Which rows of the Q and G conditions a lower bound can do without

Example 1: the anion CH₅NOPS⁻ (SMILES CON(P)[S-]), in 6-31G

The anion CH₅NOPS⁻ (SMILES CON(P)[S-]). Its nuclei are fixed at these points, in Å:
C −0.062 −0.323 −2.291
O 0.267 −0.916 −1.072
N −0.434 −0.208 0.005
P 0.145 −0.68 1.536
S 0.06 1.475 0.209
H6 −1.1 −0.539 −2.579
H7 0.626 −0.732 −3.031
H8 0.069 0.766 −2.215
H9 −0.456 −1.995 1.545
H10 −0.992 −0.175 2.182
We keep 32 electrons in 50 localized RHF/6-31G orbitals, and freeze 26 core electrons. Filled in Hartree–Fock: 1 = σ(C–O), 2 = σ(C–H6), 3 = σ(C–H7), 4 = σ(C–H8), 5 = sp(O), 6 = p(O), 7 = σ(O–N), 8 = sp(N), 9 = σ(N–P), 10 = σ(N–S), 11 = sp(P), 12 = σ(P–H9), 13 = σ(P–H10), 14 = s(S), 15 = p(S), 16 = p′(S). Empty: 17 = σ*(C–O), 18 = σ*(C–H6), 19 = σ*(C–H7), 20 = σ*(C–H8), 21 = σ*(O–N), 22 = σ*(N–P), 23 = σ*(N–S), 24 = σ*(P–H9), 25 = σ*(P–H10). Outer (empty, and beyond the valence shells): 26–29 = s, px, py, pz on C; 30–33 = s, px, py, pz on O; 34–37 = s, px, py, pz on N; 38–41 = s, px, py, pz on P; 42–45 = s, px, py, pz on S; 46 = s on H6; 47 = s on H7; 48 = s on H8; 49 = s on H9; 50 = s on H10.

H is the Hamiltonian in these orbitals, defined by its integrals rounded to doubles, and E₀ is its lowest singlet energy, in this finite basis and not the continuum. Energies are in millihartree, measured from the Hartree–Fock energy, rounded to −908.03426 hartree. Hartree–Fock means the solution that our iterations reach, which need not be the lowest. Bounds are proved, rounding errors included, and other numbers are only computed. The bounds are rounded outwards, and the windows between them come from the printed numbers, as do percentages. A solve can stop short of its optimum, usually by under 0.1 millihartree, so two solves of the same program can differ slightly.

A lower bound L comes from a semidefinite program that writes H − L as a sum of squares, plus terms that vanish at this electron number and spin. The P, Q and G conditions supply the squares O†O in which O is a sum of terms a_p a_q (P), of terms a†_p a†_q (Q), or of terms a†_p a_q and a constant (G). The dual program minimizes the energy over one- and two-electron density matrices that give the vanishing terms a zero mean and no allowed square a negative one. No real state need have these relaxed density matrices. A square's mean is a quadratic form in its coefficients, so each condition says that this form's matrix has no negative eigenvalue. To write it, we normal-order the terms with respect to Hartree–Fock, and count distinct products of spin-orbital operators as orthonormal.

An upper bound comes from a trial state, for which we try two or more choices of orbitals and starting point, suggested by a rough solve of a larger program that also has squares of cubic operators, and keep the most promising. Apart from the bound, we compute the state's second-order perturbation correction, from a random sample of its terms if there are too many to sum.

A selected-CI trial state of about 1 million determinants in localized orbitals gives E₀ ≤ −463.5, and second-order perturbation theory would lower its energy by 27.5. P, Q and G give E₀ ≥ −689.1, so the window between the bounds is 225.6 wide.

Each of P, Q and G splits into blocks by the spin of O, with a row for each of its orthonormal two-operator terms. The table describes an optimal certificate. A block's weight is the sum of its squared coefficients, its rank counts the orthogonal squares that weigh over 1 millihartree, and its slack is the mean of its squares in the trial state. A spin multiplet of squares counts once in the rank, and in full in the weight.
block | rows | rank | weight | slack
singlet P | 1275 | 515 | 18000 | 16.8
triplet P | 1225 | 368 | 37000 | 14.3
singlet Q | 1275 | 67 | 4700 | 18.9
triplet Q | 1225 | 18 | 1800 | 5.3
singlet G | 2500 | 509 | 56000 | 135.1
triplet G | 2500 | 295 | 24000 | 35.0

We now remove rows from Q and G, to make the program smaller. We sort the orbitals into classes: f = 1–16 (filled); e = 17–25 (empty valence); o = 26–50 (outer). The rows f†o of G are the terms a†_p a_q with p in f and q in o, the rows f†o† of Q are the terms a†_p a†_q, and ∗ is any orbital. Each round tries several removals, solves each roughly to find its loss, and keeps the one that loses least per row. We then solve that one accurately, so its bound can differ a little from what the loss suggests. Before solving, we find the rows' weight in the present certificate, and their deletion cost: the mean that the squares would have at the relaxed density matrices, where they now vanish, if we just deleted those terms.

A round's candidates are all such sets of rows, each within one block, that hold over 3.5% of the rows left in Q and G, counting as one any that would remove the same pairs of orbitals from the same block. With P, Q and G alone, we pass over any candidate that has 30% or more of the weight that Q and G began with. If we have more than eight to choose from, we try the four with the lowest value of (deletion cost + 0.01 × weight + 0.3)/rows^1.5, and four others at random. We leave out of the tables any whose solve doesn't converge. We stop after 11 rounds, or sooner if our losses reach half the window of P, Q and G, or if a round has fewer than four removals to compare.

Round 1, with 7500 rows of Q and G. We try 8 of the 32 candidates.
removal | rows | weight | deletion cost
(a) f†o† from singlet Q | 400 | 69 | 1.6
(b) e†∗† from singlet Q | 414 | 270 | 54.1
(c) o†o† from triplet Q | 300 | 0.0 | 0.03
(d) o†∗† from triplet Q | 925 | 140 | 2.1
(e) ∗†∗† from triplet Q | 1225 | 1800 | 0.00
(f) f†o from singlet G | 400 | 23000 | 155
(g) o†∗ from singlet G | 1250 | 7400 | 251
(h) o†∗ from triplet G | 1250 | 2500 | 33.0
Losses (here and below, from the unrounded bounds), smallest first: (c) 0.03, (d) 2.0, (a) 4.2, (e) 4.6, (b) 35.7, (h) 50.2, (f) 1550, (g) 12300.
We remove (c), which leaves E₀ ≥ −689.1, a window of 225.6.

Round 2, with 7200 rows of Q and G. We try 8 of the 33 candidates.
removal | rows | weight | deletion cost
(a) f†o† from singlet Q | 400 | 69 | 1.6
(b) e†∗† from singlet Q | 414 | 270 | 54.2
(c) ∗†∗† from singlet Q | 1275 | 4700 | 0.00
(d) f†o† from triplet Q | 400 | 130 | 1.9
(e) o†∗† from triplet Q | 625 | 130 | 2.1
(f) ∗†∗† from triplet Q | 925 | 1800 | 0.00
(g) o†f from singlet G | 400 | 190 | 184
(h) o†o from singlet G | 625 | 6800 | 52.9
Losses, smallest first: (d) 1.8, (e) 2.0, (a) 4.2, (f) 4.6, (b) 35.7, (c) 40.2, (g) 973, (h) 10800.
We remove (e), which leaves E₀ ≥ −691.1, a window of 227.6.

Round 3, with 6575 rows of Q and G. We try 8 of the 30 candidates.
removal | rows | weight | deletion cost
(a) f†o† from singlet Q | 400 | 73 | 1.7
(b) e†∗† from singlet Q | 414 | 300 | 56.1
(c) o†∗† from singlet Q | 950 | 98 | 26.4
(d) ∗†∗† from singlet Q | 1275 | 4800 | 0.00
(e) o†∗ from triplet G | 1250 | 2700 | 33.1
(f) ∗†f from triplet G | 800 | 4200 | 93.3
(g) ∗†e from triplet G | 450 | 3500 | 55.4
(h) ∗†∗ from triplet G | 2500 | 25000 | 0.00
Losses, smallest first: (a) 4.3, (c) 22.5, (b) 36.8, (d) 41.5, (e) 51.5, (g) 62.0, (f) 111, (h) 167.
We remove (a), which leaves E₀ ≥ −695.4, a window of 231.9.

Round 4, with 6175 rows of Q and G. We try 8 of the 34 candidates.
removal | rows | weight | deletion cost
(a) e†o† from singlet Q | 225 | 9.3 | 8.9
(b) o†∗† from singlet Q | 550 | 23 | 22.3
(c) ∗†∗† from singlet Q | 875 | 4200 | 0.00
(d) o†∗ from singlet G | 1250 | 7700 | 254
(e) f†f from triplet G | 256 | 4200 | 17.9
(f) f†∗ from triplet G | 800 | 19000 | 93.3
(g) o†e from triplet G | 225 | 140 | 3.7
(h) o†∗ from triplet G | 1250 | 2800 | 34.3
Losses, smallest first: (g) 3.5, (a) 10.2, (b) 18.2, (c) 37.2, (h) 54.3, (e) 55.2, (f) 137, (d) 12800.
We remove (g), which leaves E₀ ≥ −698.8, a window of 235.3.

Round 5, with 5950 rows of Q and G. We try 8 of the 33 candidates.
removal | rows | weight | deletion cost
(a) o†∗† from singlet Q | 550 | 24 | 23.1
(b) ∗†∗† from singlet Q | 875 | 4300 | 0.00
(c) ∗†∗† from triplet Q | 300 | 1100 | 0.00
(d) f†∗ from triplet G | 800 | 19000 | 94.1
(e) o†f from triplet G | 400 | 29 | 27.7
(f) o†o from triplet G | 625 | 2400 | 5.2
(g) o†∗ from triplet G | 1025 | 2400 | 32.0
(h) ∗†o from triplet G | 1250 | 17000 | 43.6
Losses, smallest first: (c) 3.0, (f) 12.3, (a) 19.2, (e) 20.9, (b) 38.4, (g) 50.8, (h) 94.3, (d) 142.
We remove (c), which leaves E₀ ≥ −701.9, a window of 238.4.

Round 6, with 5650 rows of Q and G. We try 8 of the 31 candidates.
removal | rows | weight | deletion cost
(a) o†o† from singlet Q | 325 | 14 | 13.9
(b) o†∗† from singlet Q | 550 | 24 | 23.3
(c) ∗†∗† from singlet Q | 875 | 4500 | 0.00
(d) o†e from singlet G | 225 | 440 | 16.0
(e) e†o from triplet G | 225 | 2600 | 7.8
(f) o†o from triplet G | 625 | 2600 | 5.6
(g) o†∗ from triplet G | 1025 | 2600 | 32.1
(h) ∗†∗ from triplet G | 2275 | 25000 | 0.00
Losses, smallest first: (e) 13.4, (f) 13.7, (a) 13.9, (b) 19.7, (c) 44.5, (g) 51.7, (d) 100, (h) 231.
We remove (f), which leaves E₀ ≥ −715.6, a window of 252.1.

Round 7, with 5025 rows of Q and G. We try 8 of the 29 candidates.
removal | rows | weight | deletion cost
(a) e†o† from singlet Q | 225 | 11 | 10.9
(b) o†o† from singlet Q | 325 | 15 | 15.1
(c) o†∗† from singlet Q | 550 | 27 | 26.0
(d) ∗†∗† from singlet Q | 875 | 4800 | 0.00
(e) ∗†f from singlet G | 800 | 10000 | 694
(f) f†f from triplet G | 256 | 4800 | 16.9
(g) e†o from triplet G | 225 | 2200 | 6.0
(h) ∗†e from triplet G | 225 | 3400 | 55.1
Losses, smallest first: (g) 11.2, (a) 12.9, (b) 15.9, (c) 22.6, (d) 47.1, (h) 66.2, (f) 94.5, (e) 24100.
We remove (c), which leaves E₀ ≥ −738.2, a window of 274.7.

Round 8, with 4475 rows of Q and G. We try 8 of the 26 candidates.
removal | rows | weight | deletion cost
(a) ∗†∗† from singlet Q | 325 | 1600 | 0.00
(b) f†f from singlet G | 256 | 11000 | 230
(c) f†o from singlet G | 400 | 22000 | 171
(d) e†∗ from singlet G | 450 | 8300 | 473
(e) o†e from singlet G | 225 | 460 | 18.7
(f) o†o from singlet G | 625 | 6300 | 51.0
(g) f†o from triplet G | 400 | 18000 | 52.6
(h) o†f from triplet G | 400 | 47 | 45.2
Losses, smallest first: (a) 24.5, (h) 61.5, (g) 92.8, (e) 113, (c) 1700, (f) 15500, (d) 15600, (b) 23000.
We remove (a), which leaves E₀ ≥ −762.7, a window of 299.2.

Round 9, with 4150 rows of Q and G. We try 8 of the 23 candidates.
removal | rows | weight | deletion cost
(a) e†o from singlet G | 225 | 5400 | 30.4
(b) o†e from singlet G | 225 | 400 | 19.6
(c) o†o from singlet G | 625 | 6100 | 50.0
(d) o†∗ from singlet G | 1250 | 6700 | 258
(e) ∗†e from singlet G | 450 | 13000 | 465
(f) f†∗ from triplet G | 800 | 25000 | 144
(g) e†o from triplet G | 225 | 2700 | 8.4
(h) o†f from triplet G | 400 | 47 | 44.9
Losses, smallest first: (g) 18.7, (h) 62.8, (b) 114, (a) 212, (f) 268, (c) 15400, (d) 19000, (e) 19000.
We remove (g), which leaves E₀ ≥ −781.4, a window of 317.9.

Round 10, with 3925 rows of Q and G. We try 8 of the 25 candidates.
removal | rows | weight | deletion cost
(a) f†e from singlet G | 144 | 8700 | 280
(b) e†∗ from singlet G | 450 | 8400 | 544
(c) o†e from singlet G | 225 | 410 | 21.8
(d) o†o from singlet G | 625 | 5900 | 48.4
(e) o†∗ from singlet G | 1250 | 6500 | 256
(f) f†f from triplet G | 256 | 3300 | 11.1
(g) e†f from triplet G | 144 | 99 | 92.7
(h) o†f from triplet G | 400 | 46 | 43.9
Losses, smallest first: (h) 61.6, (g) 88.5, (f) 105, (c) 118, (a) 2970, (d) 15900, (e) 19400, (b) 21000.
We remove (h), which leaves E₀ ≥ −843.0, a window of 379.5.

In all, removing 53% of the rows of Q and G has taken the window from 225.6 to 379.5.

Example 2: the molecule CH₃OP (SMILES O=CP) with its O–C–P–H5 dihedral at 0°, in 6-31G

The definitions and methods carry over from above, with every symbol now referring to this example.

The molecule CH₃OP (SMILES O=CP), turned about its C–P bond so that the dihedral O–C–P–H5 is 0° (from 33°). Its nuclei are fixed at these points, in Å:
O −0.026 −0.345 −1.614
C 0.016 0.442 −0.713
P 0.084 −0.01 1.068
H4 0.082 1.534 −0.897
H5 0.064 −1.38 0.846
H6 −1.293 0.109 1.225
We keep 18 electrons in 30 localized RHF/6-31G orbitals, and freeze 14 core electrons. Filled in Hartree–Fock: 1 = sp(O), 2 = p(O), 3 = σ(O–C), 4 = π(O–C), 5 = σ(C–P), 6 = σ(C–H4), 7 = sp(P), 8 = σ(P–H5), 9 = σ(P–H6). Empty: 10 = σ*(O–C), 11 = π*(O–C), 12 = σ*(C–P), 13 = σ*(C–H4), 14 = σ*(P–H5), 15 = σ*(P–H6). Outer (empty, and beyond the valence shells): 16–19 = s, px, py, pz on O; 20–23 = s, px, py, pz on C; 24–27 = s, px, py, pz on P; 28 = s on H4; 29 = s on H5; 30 = s on H6.

Energies are in millihartree, measured from the Hartree–Fock energy, rounded to −455.04922 hartree.

The T2′ condition supplies (C + u)†(C + u) + (C + v)(C + v)†, whose three-body parts cancel. Here C is a sum of cubic terms a†_p a_q a_r, and u and v are sums of single annihilators. We use the doublet part of T2′, in which C has spin ½ and is a sum of terms E_pq a_r, where E_pq = a†_p↑ a_q↑ + a†_p↓ a_q↓.

A selected-CI trial state of about 500,000 determinants in localized orbitals gives E₀ ≤ −298.9, and second-order perturbation theory would lower its energy by 6.3. P, Q and G give E₀ ≥ −399.0, so the window between the bounds is 100.1 wide.

We also impose T2′ on the 13500 index triples pqr with at most one outer index, and keep it throughout this search. Then E₀ ≥ −320.5, a window of 21.6.

The table describes an optimal certificate, apart from its T2′ squares. With T2′, the ranks can depend on how many squares our solver starts with, and need not be what the optimum requires.
block | rows | rank | weight | slack
singlet P | 465 | 141 | 10000 | 0.8
triplet P | 435 | 124 | 11000 | 0.3
singlet Q | 465 | 14 | 3000 | 1.1
triplet Q | 435 | 1 | 12 | 0.0
singlet G | 900 | 85 | 11000 | 6.6
triplet G | 900 | 30 | 800 | 0.1

We now remove rows from Q and G, to make the program smaller. We sort the orbitals into classes: f = 1–9 (filled); e = 10–15 (empty valence); o = 16–30 (outer).

Round 1, with 2700 rows of Q and G. We try 8 of the 32 candidates.
removal | rows | weight | deletion cost
(a) ∗†∗† from singlet Q | 465 | 3000 | 0.00
(b) f†∗† from triplet Q | 225 | 12 | 0.01
(c) o†∗† from triplet Q | 330 | 0.0 | 0.00
(d) ∗†∗† from triplet Q | 435 | 12 | 0.00
(e) ∗†f from singlet G | 270 | 1900 | 152
(f) ∗†e from singlet G | 180 | 2400 | 74.2
(g) o†∗ from triplet G | 450 | 29 | 0.19
(h) ∗†e from triplet G | 180 | 19 | 0.08
Losses (here and below, from the unrounded bounds), smallest first: (d) 0.00, (b) 0.00, (c) 0.00, (h) 0.00, (g) 0.03, (a) 3.2, (f) 23.6, (e) 53.4.
We remove (d), which leaves E₀ ≥ −320.5, a window of 21.6.

Round 2, with 2265 rows of Q and G. We try 8 of the 33 candidates.
removal | rows | weight | deletion cost
(a) f†o from singlet G | 135 | 4000 | 24.3
(b) e†o from singlet G | 90 | 630 | 2.3
(c) f†∗ from triplet G | 270 | 760 | 0.35
(d) o†f from triplet G | 135 | 0.1 | 0.11
(e) o†o from triplet G | 225 | 28 | 0.07
(f) o†∗ from triplet G | 450 | 29 | 0.19
(g) ∗†f from triplet G | 270 | 10 | 0.30
(h) ∗†e from triplet G | 180 | 19 | 0.08
Losses, smallest first: (h) 0.01, (d) 0.03, (e) 0.04, (f) 0.04, (g) 0.04, (c) 0.05, (b) 4.3, (a) 22.0.
We remove (h), which leaves E₀ ≥ −320.5, a window of 21.6.

Round 3, with 2085 rows of Q and G. We try 8 of the 31 candidates.
removal | rows | weight | deletion cost
(a) f†o from singlet G | 135 | 4000 | 24.3
(b) e†∗ from singlet G | 180 | 1400 | 97.7
(c) ∗†e from singlet G | 180 | 2400 | 74.1
(d) f†o from triplet G | 135 | 610 | 0.17
(e) e†∗ from triplet G | 144 | 3.7 | 0.06
(f) o†o from triplet G | 225 | 17 | 0.05
(g) o†∗ from triplet G | 360 | 17 | 0.12
(h) ∗†f from triplet G | 270 | 5.6 | 0.16
Losses, smallest first: (e) 0.02, (g) 0.03, (f) 0.03, (h) 0.03, (d) 0.04, (a) 22.2, (c) 23.6, (b) 30.8.
We remove (g), which leaves E₀ ≥ −320.5, a window of 21.6.

Round 4, with 1725 rows of Q and G. We try 8 of the 28 candidates.
removal | rows | weight | deletion cost
(a) f†o† from singlet Q | 135 | 7.0 | 0.11
(b) e†o† from singlet Q | 90 | 1.9 | 1.8
(c) e†o from singlet G | 90 | 630 | 2.2
(d) e†o from triplet G | 90 | 0.9 | 0.00
(e) e†∗ from triplet G | 144 | 0.9 | 0.01
(f) ∗†f from triplet G | 135 | 0.1 | 0.01
(g) ∗†o from triplet G | 225 | 220 | 0.01
(h) ∗†∗ from triplet G | 360 | 230 | 0.00
Losses, smallest first: (d) 0.00, (e) 0.00, (f) 0.00, (g) 0.01, (h) 0.01, (a) 0.14, (b) 1.4, (c) 4.3.
We remove (d), which leaves E₀ ≥ −320.5, a window of 21.6.

Round 5, with 1635 rows of Q and G. We try 8 of the 25 candidates.
removal | rows | weight | deletion cost
(a) f†o† from singlet Q | 135 | 7.0 | 0.11
(b) o†e from singlet G | 90 | 47 | 1.2
(c) ∗†e from singlet G | 180 | 2400 | 74.2
(d) f†f from triplet G | 81 | 0.0 | 0.00
(e) f†o from triplet G | 135 | 200 | 0.01
(f) f†∗ from triplet G | 216 | 200 | 0.01
(g) ∗†f from triplet G | 135 | 0.1 | 0.01
(h) ∗†∗ from triplet G | 270 | 200 | 0.00
Losses, smallest first: (d) 0.00, (g) 0.00, (e) 0.01, (f) 0.01, (h) 0.01, (a) 0.14, (b) 1.4, (c) 23.8.
We remove (d), which leaves E₀ ≥ −320.5, a window of 21.6.

Round 6, with 1554 rows of Q and G. We try 8 of the 22 candidates.
removal | rows | weight | deletion cost
(a) f†o† from singlet Q | 135 | 7.0 | 0.11
(b) o†∗† from singlet Q | 345 | 14 | 7.0
(c) e†o from singlet G | 90 | 630 | 2.3
(d) o†o from singlet G | 225 | 2000 | 12.8
(e) o†∗ from singlet G | 450 | 2100 | 51.1
(f) ∗†∗ from singlet G | 900 | 11000 | 0.61
(g) f†o from triplet G | 135 | 190 | 0.01
(h) ∗†∗ from triplet G | 189 | 190 | 0.00
Losses, smallest first: (h) 0.01, (g) 0.01, (a) 0.14, (b) 3.4, (c) 4.3, (d) 90.0, (e) 91.8, (f) 92.0.
We remove (h), which leaves E₀ ≥ −320.5, a window of 21.6.

Round 7, with 1365 rows of Q and G. We try 8 of the 23 candidates.
removal | rows | weight | deletion cost
(a) f†e† from singlet Q | 54 | 22 | 0.37
(b) f†o† from singlet Q | 135 | 7.0 | 0.11
(c) o†∗† from singlet Q | 345 | 14 | 7.0
(d) f†∗ from singlet G | 270 | 7700 | 154
(e) o†f from singlet G | 135 | 37 | 36.5
(f) o†e from singlet G | 90 | 47 | 1.2
(g) o†∗ from singlet G | 450 | 2100 | 51.1
(h) ∗†f from singlet G | 270 | 1900 | 152
Losses, smallest first: (b) 0.14, (a) 0.52, (f) 1.4, (c) 3.4, (e) 17.8, (h) 60.1, (d) 88.7, (g) 93.2.
We remove (b), which leaves E₀ ≥ −320.6, a window of 21.7.

Round 8, with 1230 rows of Q and G. We try 8 of the 23 candidates.
removal | rows | weight | deletion cost
(a) f†e† from singlet Q | 54 | 19 | 0.34
(b) e†o† from singlet Q | 90 | 1.9 | 1.8
(c) o†∗† from singlet Q | 210 | 6.9 | 6.8
(d) f†∗ from singlet G | 270 | 7800 | 155
(e) e†o from singlet G | 90 | 630 | 2.3
(f) o†e from singlet G | 90 | 47 | 1.2
(g) o†∗ from singlet G | 450 | 2100 | 51.3
(h) ∗†e from singlet G | 180 | 2500 | 74.4
Losses, smallest first: (a) 0.48, (b) 1.4, (f) 1.4, (c) 3.3, (e) 4.3, (h) 24.0, (d) 90.9, (g) 95.5.
We remove (a), which leaves E₀ ≥ −321.1, a window of 22.2.

Round 9, with 1176 rows of Q and G. We try 8 of the 21 candidates.
removal | rows | weight | deletion cost
(a) f†f† from singlet Q | 45 | 2600 | 22.7
(b) e†o† from singlet Q | 90 | 1.6 | 1.5
(c) o†o† from singlet Q | 120 | 4.6 | 4.6
(d) o†∗† from singlet Q | 210 | 6.2 | 6.1
(e) ∗†∗† from singlet Q | 276 | 2700 | 0.00
(f) o†f from singlet G | 135 | 37 | 36.5
(g) o†e from singlet G | 90 | 47 | 1.1
(h) ∗†o from singlet G | 450 | 7100 | 38.9
Losses, smallest first: (b) 1.1, (g) 1.4, (c) 2.7, (e) 2.8, (a) 2.8, (d) 2.8, (f) 18.0, (h) 98.3.
We remove (e), which leaves E₀ ≥ −323.9, a window of 25.0.

Round 10, with 900 rows of Q and G. We try 8 of the 16 candidates.
removal | rows | weight | deletion cost
(a) f†o from singlet G | 135 | 4900 | 22.3
(b) e†o from singlet G | 90 | 650 | 2.0
(c) e†∗ from singlet G | 180 | 1500 | 97.7
(d) o†e from singlet G | 90 | 47 | 0.84
(e) o†o from singlet G | 225 | 2200 | 14.7
(f) o†∗ from singlet G | 450 | 2300 | 51.0
(g) ∗†o from singlet G | 450 | 7800 | 38.9
(h) ∗†∗ from singlet G | 900 | 13000 | 0.61
Losses, smallest first: (d) 1.3, (b) 4.0, (a) 23.2, (c) 30.9, (e) 90.4, (f) 92.5, (g) 95.7, (h) 96.0.
We remove (d), which leaves E₀ ≥ −325.2, a window of 26.3.

Round 11, with 810 rows of Q and G. We try 8 of the 15 candidates.
removal | rows | weight | deletion cost
(a) f†f from singlet G | 81 | 2000 | 46.3
(b) f†e from singlet G | 54 | 1800 | 48.8
(c) e†∗ from singlet G | 180 | 1600 | 91.8
(d) o†o from singlet G | 225 | 2300 | 15.5
(e) o†∗ from singlet G | 360 | 2300 | 46.8
(f) ∗†e from singlet G | 90 | 2600 | 70.5
(g) ∗†o from singlet G | 450 | 7500 | 37.7
(h) ∗†∗ from singlet G | 810 | 12000 | 0.60
Losses, smallest first: (b) 15.6, (f) 22.8, (c) 30.4, (a) 36.6, (d) 90.2, (e) 91.0, (g) 94.5, (h) 94.7.
We remove (h), which leaves E₀ ≥ −419.7, a window of 120.8.

In all, removing 100% of the rows of Q and G has taken the window from 21.6 to 120.8.

Example 3: H₂ beside thioformaldehyde, 2.05 Å apart (singlet), in 6-31G

The definitions and methods carry over from above, with every symbol now referring to this example.

H₂ beside thioformaldehyde, stacked in parallel 2.05 Å apart (atoms 1 to 2 are the first one's). Its nuclei are fixed at these points, in Å:
H1 −0.388 −1.892 0
H2 0.388 −1.892 0
C 1.023 0.158 0
S −0.582 0.158 0
H5 1.59 0.158 −0.922
H6 1.59 0.158 0.922
We keep 14 electrons in 24 localized RHF/6-31G orbitals, and freeze 12 core electrons. Filled in Hartree–Fock: 1 = σ(H1–H2), 2 = σ(C–S), 3 = π(C–S), 4 = σ(C–H5), 5 = σ(C–H6), 6 = s(S), 7 = pz(S). Empty: 8 = σ*(H1–H2), 9 = σ*(C–S), 10 = π*(C–S), 11 = σ*(C–H5), 12 = σ*(C–H6). Outer (empty, and beyond the valence shells): 13 = s on H1; 14 = s on H2; 15–18 = s, px, py, pz on C; 19–22 = s, px, py, pz on S; 23 = s on H5; 24 = s on H6.

Energies are in millihartree, measured from the Hartree–Fock energy, rounded to −437.51888 hartree.

A selected-CI trial state of about 1.9 million determinants in localized orbitals gives E₀ ≤ −208.1, and second-order perturbation theory would lower its energy by 0.29. P, Q and G give E₀ ≥ −263.4, so the window between the bounds is 55.3 wide.

The table describes an optimal certificate.
block | rows | rank | weight | slack
singlet P | 300 | 148 | 11000 | 5.6
triplet P | 276 | 104 | 19000 | 5.9
singlet Q | 300 | 18 | 1800 | 4.8
triplet Q | 276 | 3 | 110 | 0.3
singlet G | 576 | 124 | 22000 | 28.0
triplet G | 576 | 73 | 11000 | 10.6

We now remove rows from Q and G, to make the program smaller. We sort the orbitals into classes: n = 6, 7 (filled, on one atom); f = 1–5 (other filled); e = 8–24 (empty). The rows n†e of G are the terms a†_p a_q with p in n and q in e, the rows n†e† of Q are the terms a†_p a†_q, and ∗ is any orbital.

With P, Q and G alone, we pass over any candidate that has 30% or more of the weight that Q and G began with.

Round 1, with 1728 rows of Q and G. We try 8 of the 26 candidates.
removal | rows | weight | deletion cost
(a) f†∗† from triplet Q | 105 | 98 | 0.09
(b) e†e† from triplet Q | 136 | 0.0 | 0.01
(c) e†∗† from triplet Q | 255 | 100 | 0.01
(d) ∗†∗† from triplet Q | 276 | 110 | 0.00
(e) e†f from singlet G | 85 | 140 | 139
(f) e†e from singlet G | 289 | 5700 | 54.7
(g) e†f from triplet G | 85 | 28 | 27.0
(h) e†∗ from triplet G | 408 | 3200 | 34.3
Losses (here and below, from the unrounded bounds), smallest first: (b) 0.01, (a) 0.07, (c) 0.07, (d) 0.07, (g) 9.0, (h) 27.3, (e) 637, (f) 1680.
We remove (b), which leaves E₀ ≥ −263.4, a window of 55.3.

Round 2, with 1592 rows of Q and G. We try 8 of the 25 candidates.
removal | rows | weight | deletion cost
(a) f†e† from singlet Q | 85 | 40 | 0.90
(b) f†e† from triplet Q | 85 | 86 | 0.07
(c) f†∗† from triplet Q | 105 | 87 | 0.07
(d) e†∗† from triplet Q | 119 | 95 | 0.01
(e) ∗†∗† from triplet Q | 140 | 96 | 0.00
(f) e†f from singlet G | 85 | 140 | 139
(g) e†f from triplet G | 85 | 28 | 27.1
(h) e†e from triplet G | 289 | 3100 | 4.6
Losses, smallest first: (e) 0.05, (b) 0.05, (c) 0.05, (d) 0.05, (a) 4.9, (h) 8.0, (g) 9.0, (f) 641.
We remove (e), which leaves E₀ ≥ −263.4, a window of 55.3.

Round 3, with 1452 rows of Q and G. We try 8 of the 21 candidates.
removal | rows | weight | deletion cost
(a) f†e† from singlet Q | 85 | 41 | 0.89
(b) e†∗† from singlet Q | 272 | 140 | 29.0
(c) ∗†∗† from singlet Q | 300 | 1800 | 0.00
(d) e†f from singlet G | 85 | 140 | 139
(e) e†e from singlet G | 289 | 5800 | 55.0
(f) f†∗ from triplet G | 120 | 6400 | 31.2
(g) e†f from triplet G | 85 | 28 | 27.0
(h) e†e from triplet G | 289 | 3100 | 4.7
Losses, smallest first: (a) 5.1, (h) 8.9, (g) 9.0, (b) 16.1, (c) 17.8, (f) 27.7, (d) 641, (e) 1730.
We remove (h), which leaves E₀ ≥ −272.3, a window of 64.2.

Round 4, with 1163 rows of Q and G. We try 8 of the 25 candidates.
removal | rows | weight | deletion cost
(a) f†e† from singlet Q | 85 | 76 | 1.0
(b) e†e† from singlet Q | 153 | 34 | 33.0
(c) e†∗† from singlet Q | 272 | 190 | 34.1
(d) ∗†∗† from singlet Q | 300 | 2000 | 0.00
(e) n†∗ from triplet G | 48 | 1400 | 4.8
(f) f†∗ from triplet G | 120 | 7600 | 34.4
(g) e†f from triplet G | 85 | 34 | 33.1
(h) ∗†e from triplet G | 119 | 7700 | 37.6
Losses, smallest first: (a) 6.7, (e) 7.4, (g) 17.8, (b) 17.9, (h) 20.9, (c) 21.0, (d) 23.9, (f) 29.8.
We remove (c), which leaves E₀ ≥ −293.3, a window of 85.2.

In all, removing 48% of the rows of Q and G has taken the window from 55.3 to 85.2.